Casimir inequalities for the spin-½ Heisenberg chain of linear tetramers

Each cell n ∈ ℤ has spins aₙ, bₙ, cₙ and dₙ of length ½ (ħ = 1), and

H = Σₙ [4 (aₙ·bₙ + cₙ·dₙ) + 3 bₙ·cₙ + 2 dₙ·aₙ₊₁].

Bound the ground-state energy per cell, e, in exact rationals by adding angular momenta.

Bounds and percentage ranges are rounded outwards (lower ends down, upper ends up). The gap and percentages come from the printed bounds.

Averaged over n, let x = ⟨aₙ·bₙ + cₙ·dₙ⟩/2, y = ⟨bₙ·cₙ⟩ and z = ⟨dₙ·aₙ₊₁⟩, so that e = 8x + 3y + 2z. A block here is two groups of spins, with one coupling inside each and one between them. The pairs in a group of total length A add up to [A(A + 1) − Σs(s + 1)]/2, and groups of lengths A ≥ B have a scalar product in [−B(A + 1), AB]. A block's lowest level, averaged over its images under the lattice's symmetries, is a linear inequality on the means, and a linear program combines these.

Single bonds give x ≥ −3/4, y ≥ −3/4 and z ≥ −3/4, so e ≥ −6 − 9/4 − 3/2 = −39/4 = −9.75.

Blocks of three spins:
- b₁·(a₁ + c₁) ≥ −½×(1 + 1), so x + y ≥ −1 (the last optimum had −3/2).
- d₁·(c₁ + a₂) ≥ −½×(1 + 1), so x + z ≥ −1 (was −3/2).
Then e = 3x + 3(x + y) + 2(x + z) ≥ −9/4 − 3 − 2 = −29/4 = −7.25. An optimal point is x = −3/4, y = −1/4, z = −1/4. Such blocks of four, five or six gain nothing in x, y and z alone.

All two-group blocks of up to six among seven consecutive spins (ordered a₁, b₁, c₁, d₁, a₂, …), with 15 unknowns, stay at −29/4.

From above, take products of blocks in which two groups at full length are coupled to their least total spin. The projection theorem gives the moments, and a bond between blocks has their product. Periods of 1 and 2 cells were searched.
- Single spins, repeated every cell: point a₁, c₁ up and b₁, d₁ down. Then x = −1/4, y = −1/4 and z = −1/4, so e ≤ −13/4 = −3.25.
- Pairs, repeated every cell: couple a₁ with b₁ to a singlet, so that ⟨a₁·b₁⟩ = −3/4; likewise c₁ with d₁. Then x = −3/4, y = 0 and z = 0, so e ≤ −6.
- Up to five spins: nothing lower was found.

Numerically, weighted clusters of 13 spins certify e ≥ −6.3682 (0.4 s for the best cluster tried), and a matrix-product state of bond dimension 32 certifies e ≤ −6.3669 (0.5 s). The gap between the rational bounds −29/4 and −6 is 1.25, about 20% of |e| ≈ 6.3669. By the numerical bounds, the rational lower bound's own error is 70 to 71% of that gap.

The matrix-product state has x = −0.694, y = −0.188 and z = −0.125 (uncertified). Its excess over −29/4 is the sum of each inequality's slack times its multiplier:

inequality | slack | multiplier | product
x ≥ −3/4 | 0.056 | 3 | 0.168
x + y ≥ −1 | 0.118 | 3 | 0.354
x + z ≥ −1 | 0.181 | 2 | 0.362

These products, from the rounded means, add up to 0.884.

With coupling J on the z bonds, e = 8x + 3y + Jz. The inequalities above give:

J | optimal x, y, z | e ≥
0 to 5 | −3/4, −1/4, −1/4 | −27/4 − (1/4)J
5 to 16 | −1/4, −3/4, −3/4 | −17/4 − (3/4)J